Temple's inequality by Wick ordering in two dimensions

(a) A particle in two dimensions has H = −∇² + V with V = x⁴/4 + 2y⁴ − xy²/10 + 4y² (ħ²/2m = 1). E₀ is its lowest energy. Enclose E₀ from the mean and variance of H in a Gaussian.
(b) As in (a), with V = x⁴/4 + 2y⁴ − xy²/10 + x² + 4y².
(c) As in (a), with V = x⁴/4 + 2y⁴ − xy²/10 + 4x² + 4y².

Bounds are rounded outwards (lower ones down, upper ones up), and energy variances are rounded up. Gaps and percentages come from the rounded numbers as printed.

(a) The ground state is unchanged by every reversal of coordinates that keeps V; let E₁ be the next such level. With V₀ = x² + 4y²,
  V − V₀ = (1/4)(x² − y²/10 − 2)² + (799/400)(y² − 40/799)² + (1/20)(xy − y)² + y²/20 − 803/799
V₀'s first such excited state is the one that grows as x times its Gaussian, at 1 + 2 + 2 = 5, so E₁ ≥ 5 − 803/799 > 39/10 = ρ. If E₁ ≥ ρ, then (H − E₀)(H − ρ) ≥ 0, so a state of mean energy η < ρ and variance σ² gives Temple's bounds η − σ²/(ρ − η) ≤ E₀ ≤ η.

If a Gaussian φ² gives x the variance α, the Wick powers :x²: = x² − α, :x³: = x³ − 3αx and :x⁴: = x⁴ − 6αx² + 3α² are orthogonal, with ⟨(:xⁿ:)²⟩ = n!αⁿ. Mixed powers are their products. In them, the constant term of Hφ/φ is η and the rest gives σ².

Take φ = e^(−x²/2 − 3y²/2), with variances (1/2, 1/6). Then
  Hφ/φ = x⁴/4 + 2y⁴ − xy²/10 − x² − 5y² + 4
    = (1/4):x⁴: + 2:y⁴: − (1/10):xy²: − (1/4):x²: − 3:y²: − (1/60):x: + 145/48
  σ² = (1/4)²(3/2) + 2²(1/54) + (1/10)²(1/36) + (1/4)²(1/2) + 3²(1/18) + (1/60)²(1/2) ≤ 0.7
with 71% of that from :y²:. So η = 145/48 and E₀ ≥ 145/48 − 0.7/(39/10 − 145/48) = 22531/10128 > 2.224.

Take φ = e^(−x²/2 − 5y²/4), with variances (1/2, 1/5). Then
  Hφ/φ = x⁴/4 + 2y⁴ − xy²/10 − x² − 9y²/4 + 7/2
    = (1/4):x⁴: + 2:y⁴: − (1/10):xy²: − (1/4):x²: + (3/20):y²: − (1/50):x: + 1191/400
  σ² = (1/4)²(3/2) + 2²(24/625) + (1/10)²(1/25) + (1/4)²(1/2) + (3/20)²(2/25) + (1/50)²(1/2) ≤ 0.281
with 55% of that from :y⁴:. So η = 1191/400 and E₀ ≥ 1191/400 − 0.281/(39/10 − 1191/400) > 2.672.

So 2.672 ≤ E₀ ≤ 2.978, a gap of 10% of the zero-point energy. Numerically (uncertified) E₀ ≈ 2.9516. On the same scale the lower bounds 2.224 and 2.672 miss it by 25% and 9.5%, and the upper bounds 3.021 and 2.978 by 2.4% and 0.89%.

(b) With V₀ = 16x²/9 + 4y²,
  V − V₀ = (1/4)(x² − y²/10 − 14/9)² + (799/400)(y² − 320/7191)² + (1/20)(xy − y)² + y²/20 − 39407/64719
V₀'s first such excited state is the one that grows as x times its Gaussian, at 4/3 + 2 + 8/3 = 6, so E₁ ≥ 6 − 39407/64719 > 53/10 = ρ.

Take φ = e^(−x²/2 − 3y²/2), with variances (1/2, 1/6). Then
  Hφ/φ = x⁴/4 + 2y⁴ − xy²/10 − 5y² + 4
    = (1/4):x⁴: + 2:y⁴: − (1/10):xy²: + (3/4):x²: − 3:y²: − (1/60):x: + 169/48
  σ² = (1/4)²(3/2) + 2²(1/54) + (1/10)²(1/36) + (3/4)²(1/2) + 3²(1/18) + (1/60)²(1/2) ≤ 0.95
with 53% of that from :y²:. So η = 169/48 and E₀ ≥ 169/48 − 0.95/(53/10 − 169/48) = 61219/20496 > 2.986.

Take φ = e^(−2x²/3 − 4y²/3), with variances (3/8, 3/16). Then
  Hφ/φ = x⁴/4 + 2y⁴ − xy²/10 − 7x²/9 − 28y²/9 + 4
    = (1/4):x⁴: + 2:y⁴: − (1/10):xy²: − (31/144):x²: − (31/36):y²: − (3/160):x: + 881/256
  σ² = (1/4)²(243/512) + 2²(243/8192) + (1/10)²(27/1024) + (31/144)²(9/32) + (31/36)²(9/128) + (3/160)²(3/8) ≤ 0.214
with 55% of that from :y⁴:. So η = 881/256 and E₀ ≥ 881/256 − 0.214/(53/10 − 881/256) > 3.326.

So 3.326 ≤ E₀ ≤ 3.442, a gap of 3.4% of the zero-point energy. Numerically (uncertified) E₀ ≈ 3.4256. On the same scale the lower bounds 2.986 and 3.326 miss it by 13% and 2.9%, and the upper bounds 3.521 and 3.442 by 2.8% and 0.48%.

(c) With V₀ = 4x² + 4y²,
  V − V₀ = (1/4)(x² − 1)² + 2(y² − x/40)² + 399x²/800 − 1/4
V₀'s first such excited state is the one that grows as x times its Gaussian, at 2 + 2 + 4 = 8, so E₁ ≥ 8 − 1/4 = 31/4 = ρ.

Take φ = e^(−x² − 3y²/2), with variances (1/4, 1/6). Then
  Hφ/φ = x⁴/4 + 2y⁴ − xy²/10 − 5y² + 5
    = (1/4):x⁴: + 2:y⁴: − (1/10):xy²: + (3/8):x²: − 3:y²: − (1/60):x: + 841/192
  σ² = (1/4)²(3/32) + 2²(1/54) + (1/10)²(1/72) + (3/8)²(1/8) + 3²(1/18) + (1/60)²(1/4) ≤ 0.598
with 84% of that from :y²:. So η = 841/192 and E₀ ≥ 841/192 − 0.598/(31/4 − 841/192) > 4.202.

Take φ = e^(−21x²/20 − 5y²/4), with variances (5/21, 1/5). Then
  Hφ/φ = x⁴/4 + 2y⁴ − xy²/10 − 41x²/100 − 9y²/4 + 23/5
    = (1/4):x⁴: + 2:y⁴: − (1/10):xy²: − (37/700):x²: + (3/20):y²: − (1/50):x: + 21241/4900
  σ² = (1/4)²(5000/64827) + 2²(24/625) + (1/10)²(2/105) + (37/700)²(50/441) + (3/20)²(2/25) + (1/50)²(5/21) ≤ 0.161
with 95% of that from :y⁴:. So η = 21241/4900 and E₀ ≥ 21241/4900 − 0.161/(31/4 − 21241/4900) > 4.287.

So 4.287 ≤ E₀ ≤ 4.335, a gap of 1.1% of the zero-point energy. Numerically (uncertified) E₀ ≈ 4.3284. On the same scale the lower bounds 4.202 and 4.287 miss it by 2.9% and 0.96%, and the upper bounds 4.381 and 4.335 by 1.2% and 0.15%.